Eight particles with an exponential well in two dimensions: the lowest level of each permutation symmetry

Eight particles of equal mass move in the two-dimensional continuum at zero total momentum, with H = Σpᵢ²/2m + Σv(rᵢⱼ) over 28 pairs and v(r) = −12 exp(−r). Units are ħ = m = 1. Functions of their positions are sorted by Young diagrams, from the symmetric [8] to the antisymmetric [1,1,1,1,1,1,1,1]. Bound the bottom E of the spectrum for each diagram with at most four rows. Which orderings follow?

Bounds and ranges are rounded outwards (lower ends down, upper ends up). Gaps come from the printed numbers.

Pairs. At zero total momentum H is the sum over pairs of ap² + v with a = 2/8 (Hall–Post), so an even pair is above that operator's lowest even level, and an odd pair above its lowest odd one (0 if there is none). These are at least −7.041 and −4.397. On average, even pairs outnumber odd ones by the diagram's content, Σ(column − row).
Stars. H is also half the sum, over each choice of a central particle, of the others moving independently around it in ap² + v with a = 1/7 (Lévy-Leblond). They must fill its levels as if each column of the diagram were one kind of fermion. Let Fₙ be the sum of the lowest n states; labels such as 1p count the levels within a partial wave. A column of length n then contributes [(8 − n)Fₙ + nFₙ₋₁]/2. The lowest states are at or above −7.778 (1s), −5.429 (1p ×2) and −4.156 (2s).
diagram | content | even, odd pairs | pairs: E ≥
[8] | 28 | 28, 0 | −197.2
[7,1] | 20 | 24, 4 | −186.6
[6,2] | 14 | 21, 7 | −178.7
[6,1,1] | 12 | 20, 8 | −176.0
[5,3] | 10 | 19, 9 | −173.4
[5,2,1] | 7 | 17.5, 10.5 | −169.4
[5,1,1,1] | 4 | 16, 12 | −165.5
[4,4] | 8 | 18, 10 | −170.8
[4,3,1] | 4 | 16, 12 | −165.5
[4,2,2] | 2 | 15, 13 | −162.8
[4,2,1,1] | 0 | 14, 14 | −160.2
[3,3,2] | 0 | 14, 14 | −160.2
[3,3,1,1] | −2 | 13, 15 | −157.5
[3,2,2,1] | −4 | 12, 16 | −154.9
[2,2,2,2] | −8 | 10, 18 | −149.6
Stars beat pairs for none of these; for [2,2,2,2] they give 4 F₄ + 4 F₃ ≥ −165.8.

Upper bounds come from one determinant for each column, a product that has exactly that symmetry because the columns fill nested sets of oscillator orbitals, the lowest being exp(−r²/2s), filled in the order x, y, xx, xy, …. With Q quanta, their internal kinetic energy is (Q + 7)/2s, and their potential energy is a sum of Talmi integrals Iₖ, the means of v in the densities r²ᵏ exp(−r²/2s). As v is concave in r², any tangent α + λr² lies above it, and that solvable problem bounds E from the same side (envelope theory). The gap to the best lower bound is relative to the size of the lower bound.
diagram | Q | ⟨V⟩ | s | E ≤ | envelope: E ≤ | gap
[8] | 0 | 28I₀ | 0.0882 | −196.1 | −181.4 | 0.56%
[7,1] | 1 | 24I₀ + 4I₁ | 0.095 | −184.9 | −169.1 | 0.91%
[6,2] | 2 | (83/4)I₀ + (13/2)I₁ + (3/4)I₂ | 0.102 | −174.4 | −157.6 | 2.4%
[6,1,1] | 2 | 20I₀ + 8I₁ | 0.101 | −174.0 | −157.6 | 1.1%
[5,3] | 3 | (73/4)I₀ + (15/2)I₁ + (9/4)I₂ | 0.108 | −164.5 | −146.9 | 5.1%
[5,2,1] | 3 | 17I₀ + 10I₁ + I₂ | 0.108 | −163.8 | −146.9 | 3.3%
[5,1,1,1] | 4 | (31/2)I₀ + (45/4)I₁ − I₂ + (9/4)I₃ | 0.115 | −155.3 | −136.8 | 6.2%
[4,4] | 4 | (33/2)I₀ + 7I₁ + (9/2)I₂ | 0.115 | −155.2 | −136.8 | 9.1%
[4,3,1] | 4 | (59/4)I₀ + (21/2)I₁ + (11/4)I₂ | 0.114 | −154.2 | −136.8 | 6.8%
[4,2,2] | 4 | 14I₀ + 12I₁ + 2I₂ | 0.114 | −153.8 | −136.8 | 5.5%
[4,2,1,1] | 5 | (209/16)I₀ + (209/16)I₁ − (21/16)I₂ + (51/16)I₃ | 0.121 | −146.0 | −127.2 | 8.9%
[3,3,2] | 5 | 12I₀ + 12I₁ + 4I₂ | 0.12 | −144.6 | −127.2 | 9.7%
[3,3,1,1] | 6 | (91/8)I₀ + (107/8)I₁ − (7/8)I₂ + (33/8)I₃ | 0.128 | −137.4 | −118.2 | 13%
[3,2,2,1] | 6 | (83/8)I₀ + (117/8)I₁ − (3/8)I₂ + (27/8)I₃ | 0.127 | −136.6 | −118.2 | 12%
[2,2,2,2] | 8 | (489/64)I₀ + (255/16)I₁ − (37/32)I₂ + (63/16)I₃ + (105/64)I₄ | 0.141 | −121.1 | −101.6 | 19%

What follows. The bounds order 67 of the 105 pairs of diagrams, through chains of these steps: [8] is below [7,1]; [7,1] is below [6,2] and [6,1,1]; [6,2] and [6,1,1] are below [5,3], [5,2,1], [5,1,1,1], [4,4] and [4,3,1]; [5,3] and [5,2,1] are below [4,2,2], [4,2,1,1], [3,3,2], [3,3,1,1] and [3,2,2,1]; [5,1,1,1] and [4,4] are below [3,2,2,1] and [2,2,2,2]; [4,3,1] and [4,2,2] are below [2,2,2,2]. Among them are [6,1,1] < [5,3] and [6,1,1] < [4,4], where neither diagram comes from the other by moving boxes downwards. The step from [8] to [7,1] costs between 9.5 and 12.3.